Shooting with a truncated series for a quartic-plus-sextic potential on the line

(a) A particle on the line has H = −d²/dx² + V with V = 2x⁶ + x⁴ (ħ²/2m = 1). E₀ is its lowest energy. Enclose E₀ with a few terms of a Taylor series.
(b) As in (a), with V = 4x⁶ + x⁴.

Bounds are rounded outwards (lower ones down, upper ones up). Gaps and percentages come from the rounded numbers as printed.

(a) The ground state has no node, so work among even states. By symmetry all formulas are written for x > 0.

Solve (H − E)Pφ = 0 by a series P = Σcₙxⁿ with c₀ = 1, and cut it off, leaving (H − E)Pφ = Rφ. If P > 0 and R ≥ 0, Barta's inequality gives E₀ ≥ E. If R ≤ 0 up to a first zero of P, then Pφ cut off there is a trial state, and E₀ ≤ E.

With E = 6/5 and φ = e^(−3x²/2), n(n − 1)cₙ = (6n − 51/5)cₙ₋₂ − 9cₙ₋₄ + cₙ₋₆ + 2cₙ₋₈. So c₂ = (9/5)/2 = 9/10 and c₄ = (621/50 − 9)/12 = 57/200. Stopping there,
  P = 57x⁴/200 + 9x²/10 + 1 > 0
  R = 57x¹⁰/100 + 417x⁸/200 + 67x⁶/200 + 253x⁴/1000 ≥ 0
so E₀ ≥ 6/5 = 1.2.

With E = 5/3 and φ = e^(−3x²/2), n(n − 1)cₙ = (6n − 32/3)cₙ₋₂ − 9cₙ₋₄ + cₙ₋₆ + 2cₙ₋₈. So c₂ = (4/3)/2 = 2/3, c₄ = (80/9 − 9)/12 = −1/108 and c₆ = (−19/81 − 6 + 1)/30 = −212/1215. Stopping there,
  P(2) = 1 + 8/3 − 4/27 − 13568/1215 < 0
  −R = 424x¹²/1215 + 469x¹⁰/2430 − 521x⁸/180 + 54881x⁶/14580 = x⁶(x² − 3/2)²(424x²/1215 + 3013/2430) + 13x⁸/324 + 28411x⁶/29160 ≥ 0 up to x = 2
so E₀ ≤ 5/3 < 1.67.

So 1.20 ≤ E₀ ≤ 1.67, a gap of 31% of the zero-point energy. Numerically (uncertified) E₀ ≈ 1.520. On the same scale the lower bound misses it by 21%, and the upper by 9.9%.

(b) With E = 3/2 and φ = e^(−3x²/4), n(n − 1)cₙ = (3n − 6)cₙ₋₂ − (9/4)cₙ₋₄ + cₙ₋₆ + 4cₙ₋₈. So c₂ = 0/2 = 0, c₄ = (−9/4)/12 = −3/16, c₆ = (−9/4 + 1)/30 = −1/24 and c₈ = (−3/4 + 27/64 + 4)/56 = 235/3584. Stopping there,
  P = 235x⁸/3584 − x⁶/24 − 3x⁴/16 + 1 = (x² − 2)²(235x⁴/3584 + 593x²/2688 + 1/4) + 491x⁴/2688 + 79x²/672 > 0
  R = 235x¹⁴/896 − 1087x¹²/10752 − 40393x¹⁰/43008 + 663x⁸/448 = x⁸(x² − 3/2)²(235x²/896 + 221/336) + 43x¹²/1536 + 19091x¹⁰/43008 ≥ 0
so E₀ ≥ 3/2 = 1.5.

With E = 2 and φ = e^(−x²), n(n − 1)cₙ = (4n − 8)cₙ₋₂ − 4cₙ₋₄ + cₙ₋₆ + 4cₙ₋₈. So c₂ = 0/2 = 0 and c₄ = (−4)/12 = −1/3. Stopping there,
  P(2) = 1 − 16/3 < 0
  −R = 4x¹⁰/3 + x⁸/3 − 16x⁶/3 + 13x⁴/3 = x⁴(x² − 1)²(4x²/3 + 17/6) + (1/6)x⁴(x² − 3)² ≥ 0 up to x = 2
so E₀ ≤ 2.

So 1.50 ≤ E₀ ≤ 2.00, a gap of 29% of the zero-point energy. Numerically (uncertified) E₀ ≈ 1.735. On the same scale the lower bound misses it by 14%, and the upper by 15%.